Counting the levels of He⁺ beside an antiproton under −0.08 at R = 40

An electron in ℝ³ has H = −½Δ − 2/r_A + 1/r_B in atomic units, with A and B fixed 40 apart. How many states, not counting spin, lie below E = −0.08?

Intervals for energies are rounded outwards (lower ends down, upper ends up). The percentage comes from the printed numbers.

The united atom, of charge 1, has n < 5/2 there, or 1 + 4 = 5 states. Separate atoms, each shifted by the other charge over R, have 1 + 4 + 9 + 16 = 30 on A under −21/200. The classical phase space holds 27.9. None of this is a proof.

With ξ = (r_A+r_B)/40, η = (r_B−r_A)/40 and axial angular momentum ±m, 2r_Ar_B(H + 0.08) splits into
X = −∂(ξ²−1)∂ + m²/(ξ²−1) + 64(ξ²−1) − 40ξ and Y = −∂(1−η²)∂ + m²/(1−η²) + 64(1−η²) − 120η.
Its positive prefactor keeps the number of negative directions, so each pair of eigenvalues with αᵢ + βⱼ < 0 is one level under −0.08, whose united-atom name has l = j+m and n = i+l+1. On Laguerre and Legendre series X and Y are diagonal plus squares. Dropping all squares gives αᵢ ≥ 16(2i+m+1) − m²/4 − 43.75 and βⱼ ≥ l(l+1) − 120. Keeping the squares among the first N and L coefficients raises these floors, and setting the other coefficients to zero gives ceilings. That brackets the number of levels at each m:
N | L | m=0 | m=1 | m=2 | m=3 | m≥4 | states | time
0 | 0 | 0–43 | 0–32 | 0–24 | 0–15 | 0–16 | 0–217 | 1 ms
2 | 3 | 2–34 | 2–24 | 1–16 | 0–9 | 0–6 | 8–144 | 8 ms
3 | 5 | 5–27 | 4–17 | 2–10 | 1–4 | 0–1 | 19–91 | 9 ms
4 | 7 | 8–21 | 5–11 | 3–5 | 1 | 0 | 26–55 | 10 ms
5 | 9 | 9–14 | 6–7 | 3 | 1 | 0 | 29–36 | 10 ms
6 | 12 | 10 | 6 | 3 | 1 | 0 | 30 | 10 ms

Here are the eigenvalues, each certified to a unit in its last place, and the last β with which each α has a negative sum. All of them grow with m, so the first empty m ends the list.
m = 0: α = −25.6, 5.5, 40.5, 78.7, 119.9, …; β = −98.5, −56.6, −17.5, 18.5, 51.0, …. −25.6 pairs up to 18.5 (1sσ to 4fσ); 5.5 pairs up to −17.5 (2sσ to 4dσ); 40.5 pairs up to −56.6 (3sσ, 4pσ); 78.7 pairs up to −98.5 (4sσ).
m = 1: α = −11.0, 22.1, 58.7, 98.5, …; β = −76.8, −36.2, 1.4, 35.7, …. −11.0 pairs up to 1.4 (2pπ to 4fπ); 22.1 pairs up to −36.2 (3pπ, 4dπ); 58.7 pairs up to −76.8 (4pπ).
m = 2: α = 3.6, 38.6, 76.9, …; β = −54.7, −15.6, 20.5, …. 3.6 pairs up to −15.6 (3dδ, 4fδ); 38.6 pairs up to −54.7 (4dδ).
m = 3: α = 18.2, 55.1, …; β = −32.4, 5.4, …. 18.2 pairs up to −32.4 (4fφ).
m = 4: α = 33.0, …; β = −9.8, …. No sum is negative.
That makes exactly 10 + 2×(6 + 3 + 1) = 30 states.

Compared with the united atom, 16 levels have sunk below −0.08. The last level in is 4fσ, in [−0.094, −0.093], and the first out is 5sσ, in [−0.062, −0.061]. Phase space was 7.0% too low.

At R = 20, X's last terms become 16(ξ²−1) − 20ξ, and Y's 16(1−η²) − 60η.
m = 0: α = −13.6, 1.6, 20.5, 42.2, 66.4, …; β = −47.1, −22.1, 0.6, 20.8, …. −13.6 pairs up to 0.6 (1sσ to 3dσ); 1.6 pairs up to −22.1 (2sσ, 3pσ); 20.5 pairs up to −22.1 (3sσ, 4pσ); 42.2 pairs up to −47.1 (4sσ).
m = 1: α = −7.09, 10.16, 30.55, 53.60, …; β = −33.90, −9.99, 11.55, …. −7.09 pairs up to −9.99 (2pπ, 3dπ); 10.16 pairs up to −33.90 (3pπ); 30.55 pairs up to −33.90 (4pπ).
m = 2: α = −0.4, 18.6, 40.5, …; β = −20.3, 2.6, …. −0.4 pairs up to −20.3 (3dδ); 18.6 pairs up to −20.3 (4dδ).
m = 3: α = 6.43, …; β = −6.19, …. No sum is negative.
That makes exactly 8 + 2×(4 + 2) = 20 states. From R = 40, the list loses 4fφ, 4fδ, 4fπ, 4fσ, 4dπ and 4dσ.

At R = 80, X's last terms become 256(ξ²−1) − 80ξ, and Y's 256(1−η²) − 240η.
m = 0: α = −49.5, 13.5, 80.5, 151.0, 225.0, …; β = −202.1, −127.6, −56.5, 11.1, 75.0, …. −49.5 pairs up to 11.1 (1sσ to 4fσ); 13.5 pairs up to −56.5 (2sσ to 4dσ); 80.5 pairs up to −127.6 (3sσ, 4pσ); 151.0 pairs up to −202.1 (4sσ).
m = 1: α = −19.0, 46.0, 114.9, 187.1, …; β = −164.0, −91.2, −21.7, 44.0, …. −19.0 pairs up to −21.7 (2pπ to 4fπ); 46.0 pairs up to −91.2 (3pπ, 4dπ); 114.9 pairs up to −164.0 (4pπ).
m = 2: α = 11.5, 78.6, 149.2, …; β = −125.7, −54.6, 13.1, …. 11.5 pairs up to −54.6 (3dδ, 4fδ); 78.6 pairs up to −125.7 (4dδ).
m = 3: α = 42.1, 111.0, …; β = −87.3, −17.8, …. 42.1 pairs up to −87.3 (4fφ).
m = 4: α = 72.8, …; β = −48.7, …. No sum is negative.
That makes exactly 10 + 2×(6 + 3 + 1) = 30 states.